Stark shift of cyanoacetaldehyde at 20 kV/cm

Treat cyanoacetaldehyde (SMILES N#CCC=O), with the dihedral O–C–C–C near 160°, as a rigid rotor with principal axes a, b and c, ignoring nuclear spin and any torsion or inversion (whose tunnelling can average away a component of a real dipole). Its calculated dipole (B3LYP/def2-SVPD) is 1.05 D along the a axis, 1.3 D along the b axis and 0.83 D along the c axis. With no angular momentum about the field, a state is a function of the field's direction n = (x, y, z) in the frame (a, b, c). In GHz, with its rounded rotational constants, a coupling of 0.5034 per D·kV/cm and L = −i n×∇ on the unit sphere,

H = 28.6 L_x² + 2.51 L_y² + 2.37 L_z² − 10.6x − 13.1y − 8.4z.

Bound its lowest eigenvalue E, and how well 20 kV/cm orients the dipole. All claims are about this model, not about experiment.

Bounds, including derived ones and any figure marked "at least", are rounded outwards (lower ones down, upper ones up), and the field term's minimum is rounded down. Gaps and percentages come from the printed bounds.

The field term alone gives E ≥ −18.8290. To use the kinetic energy, take Barta's bound E ≥ min Hψ/ψ with ψ = exp(k·n). The linear part of this local energy is (4.88k_x − 10.6)x + (30.97k_y − 13.1)y + (31.11k_z − 8.4)z, and the rest is −28.6(n×k)_x² − 2.51(n×k)_y² − 2.37(n×k)_z². Cancelling the linear part, with k ≈ (2.17, 0.423, 0.27), proves E ≥ −18.9, worse than before. The better choice k = (0.85, 0.316, 0.202) has

Hψ/ψ ≈ −6.452x − 3.313y − 2.116z − 0.339x² + 1.273xy + 0.862xz − 2.879y² + 3.651yz − 4.669z².

Add 5.82(x² + y² + z² − 1), which is zero, and complete the squares:

5.481(x + 0.1161y + 0.07863z − 0.5886)² + 2.867(y + 0.6194z − 0.4472)² + 0.01706(z − 0.5965)² − 8.298.

Done in exact fractions, this gives E ≥ −8.30.

From above, k = (1.23, 0.38, 0.24) has |⟨n⟩| = coth 2|k| − 1/(2|k|) = 0.628864, with |k| = 1.30954, and energy (0.628864/1.30954)(2.44·1.23² + 15.485·0.38² + 15.555·0.24² − 10.6·1.23 − 13.1·0.38 − 8.4·0.24). Hence E ≤ −6.342.

For a convergent ladder, keep the spherical harmonics up to J, and within the rest replace the field term by its minimum, about −18.8290. That lowers H and leaves only shell J + 1 coupled; higher shells lie above 2.37(J + 2)(J + 3) − 18.8290. At J = 0 the coupled levels solve E = −10.6²/[3(−13.95 − E)] − 13.1²/[3(12.14 − E)] − 8.4²/[3(12.28 − E)], and the bound is the least of all these.

J | lower | Ritz (upper) | gap/|E| | time
0 | −17 | 0 | 265% | 7 ms
1 | −8.5 | −5.7 | 44% | 6 ms
2 | −6.427 | −6.387 | 0.62% | 5 ms
3 | −6.41476 | −6.41425 | 0.0080% | 6 ms
4 | −6.4146405 | −6.4146358 | 7.3×10⁻⁵% | 9 ms
5 | −6.4146396 | −6.4146394 | 3.1×10⁻⁶% | 8 ms

So the exponentials miss E by 29% from below and 1.1% from above, and the ladder passes them at J = 2 and J = 2. Second-order perturbation theory, −(10.6²/4.88 + 13.1²/30.97 + 8.4²/31.11)/3 = −10.28, is too low by at least 3.8. Harmonic libration about the field, with quanta 9.528 and 27.66, gives half their sum less 18.8290, or −0.235, too high by at least 6.1. Taken alone, the dipole along a gives [−4.7038, −4.7037], the dipole along b gives [−1.8011, −1.8010] and the dipole along c gives [−0.74828, −0.74827]; their sum is too low by at least 0.83.

E is concave in the field, and its slope against the relative field is −√(10.6² + 13.1² + 8.4²)⟨cos⟩, for the angle between dipole and field. At 19.8 and 20.2 kV/cm it is at least −6.31758 and −6.51205, against at most −6.41463 midway. So (−6.31758 + 6.41463)/0.01 ≤ √(10.6² + 13.1² + 8.4²)⟨cos⟩ ≤ (−6.41463 + 6.51205)/0.01, and for cyanoacetaldehyde ⟨cos⟩ lies in [0.5154, 0.5174]. The last Ritz state has ⟨n⟩ = (0.591, 0.187, 0.119), uncertified, for a dipole along (0.563, 0.696, 0.446). The next eigenvalue of this H, 4.88 above E without a field, lies in [4.055442, 4.055445] by the last row's matrices, which is 10.4700 to 10.4701 above it.

Gaps and ratios use the printed bounds unless stated. Intermediate decimals and uncertified values are each rounded from full precision, but the libration estimate uses the printed ones. The comparisons with E use the table's best bounds, which are tighter than the worked exponentials'.